Temple's inequality by Wick ordering in two dimensions

(a) A particle in two dimensions has H = −∇² + V with V = x⁴/10 + y⁴/5 + x² + xy/5 (ħ²/2m = 1). E₀ is its lowest energy. Enclose E₀ from the mean and variance of H in a Gaussian.
(b) As in (a), with V = x⁴/10 + y⁴/5 + x² + xy/5 + y².

Bounds are rounded outwards (lower ones down, upper ones up), and energy variances are rounded up. Gaps and percentages come from the rounded numbers as printed.

(a) The ground state is unchanged by every reversal of coordinates that keeps V; let E₁ be the next such level. With V₀ = x² + y²,
  V − V₀ = (1/10)(x² − y²/2)² + (7/40)(y² − 20/7)² + (1/10)(xy + 1)² − 107/70
V₀'s first such excited state is the one that grows as x² times its Gaussian, at 1 + 1 + 2 + 2 = 6, so E₁ ≥ 6 − 107/70 > 22/5 = ρ. If E₁ ≥ ρ, then (H − E₀)(H − ρ) ≥ 0, so a state of mean energy η < ρ and variance σ² gives Temple's bounds η − σ²/(ρ − η) ≤ E₀ ≤ η.

If a Gaussian φ² gives x the variance α, the Wick powers :x²: = x² − α, :x³: = x³ − 3αx and :x⁴: = x⁴ − 6αx² + 3α² are orthogonal, with ⟨(:xⁿ:)²⟩ = n!αⁿ. Mixed powers are their products. In them, the constant term of Hφ/φ is η and the rest gives σ².

Take φ = e^(−x²/2 − y²/2), with variances (1/2, 1/2). Then
  Hφ/φ = x⁴/10 + y⁴/5 + xy/5 − y² + 2
    = (1/10):x⁴: + (1/5):y⁴: + (3/10):x²: + (1/5):xy: − (2/5):y²: + 69/40
  σ² = (1/10)²(3/2) + (1/5)²(3/2) + (3/10)²(1/2) + (1/5)²(1/4) + (2/5)²(1/2) ≤ 0.21
with 38% of that from :y²:. So η = 69/40 and E₀ ≥ 69/40 − 0.21/(22/5 − 69/40) = 7047/4280 > 1.646.

Take φ = e^(−3x²/5 − 9y²/20), with variances (5/12, 5/9). Then
  Hφ/φ = x⁴/10 + y⁴/5 − 11x²/25 + xy/5 − 81y²/100 + 21/10
    = (1/10):x⁴: + (1/5):y⁴: − (19/100):x²: + (1/5):xy: − (43/300):y²: + 7361/4320
  σ² = (1/10)²(625/864) + (1/5)²(5000/2187) + (19/100)²(25/72) + (1/5)²(25/108) + (43/300)²(50/81) ≤ 0.134
with 68% of that from :y⁴:. So η = 7361/4320 and E₀ ≥ 7361/4320 − 0.134/(22/5 − 7361/4320) > 1.654.

So 1.654 ≤ E₀ ≤ 1.704, a gap of 3.0% of the zero-point energy (1.68). Numerically (uncertified) E₀ ≈ 1.6825. On the same scale the lower bounds 1.646 and 1.654 miss it by 2.2% and 1.7%, and the upper bounds 1.725 and 1.704 by 2.5% and 1.3%.

(b) With V₀ = x² + y²,
  V − V₀ = (1/10)(x² − 5y²/4)² + 7y⁴/160 + (1/4)(xy + 2/5)² − 1/25
V₀'s first such excited state is the one that grows as x² times its Gaussian, at 1 + 1 + 2 + 2 = 6, so E₁ ≥ 6 − 1/25 > 59/10 = ρ.

Take φ = e^(−x²/2 − 3y²/4), with variances (1/2, 1/3). Then
  Hφ/φ = x⁴/10 + y⁴/5 + xy/5 − 5y²/4 + 5/2
    = (1/10):x⁴: + (1/5):y⁴: + (3/10):x²: + (1/5):xy: − (17/20):y²: + 89/40
  σ² = (1/10)²(3/2) + (1/5)²(8/27) + (3/10)²(1/2) + (1/5)²(1/6) + (17/20)²(2/9) ≤ 0.24
with 67% of that from :y²:. So η = 89/40 and E₀ ≥ 89/40 − 0.24/(59/10 − 89/40) = 4233/1960 > 2.1596.

Take φ = e^(−11x²/20 − 3y²/5), with variances (5/11, 5/12). Then
  Hφ/φ = x⁴/10 + y⁴/5 − 21x²/100 + xy/5 − 11y²/25 + 23/10
    = (1/10):x⁴: + (1/5):y⁴: + (69/1100):x²: + (1/5):xy: + (3/50):y²: + 63521/29040
  σ² = (1/10)²(15000/14641) + (1/5)²(625/864) + (69/1100)²(50/121) + (1/5)²(25/132) + (3/50)²(25/72) ≤ 0.0497
with 58% of that from :y⁴:. So η = 63521/29040 and E₀ ≥ 63521/29040 − 0.0497/(59/10 − 63521/29040) > 2.1739.

So 2.1739 ≤ E₀ ≤ 2.1874, a gap of 0.62% of the zero-point energy. Numerically (uncertified) E₀ ≈ 2.18200. On the same scale the lower bounds 2.1596 and 2.1739 miss it by 1.0% and 0.37%, and the upper bounds 2.2250 and 2.1874 by 2.0% and 0.25%.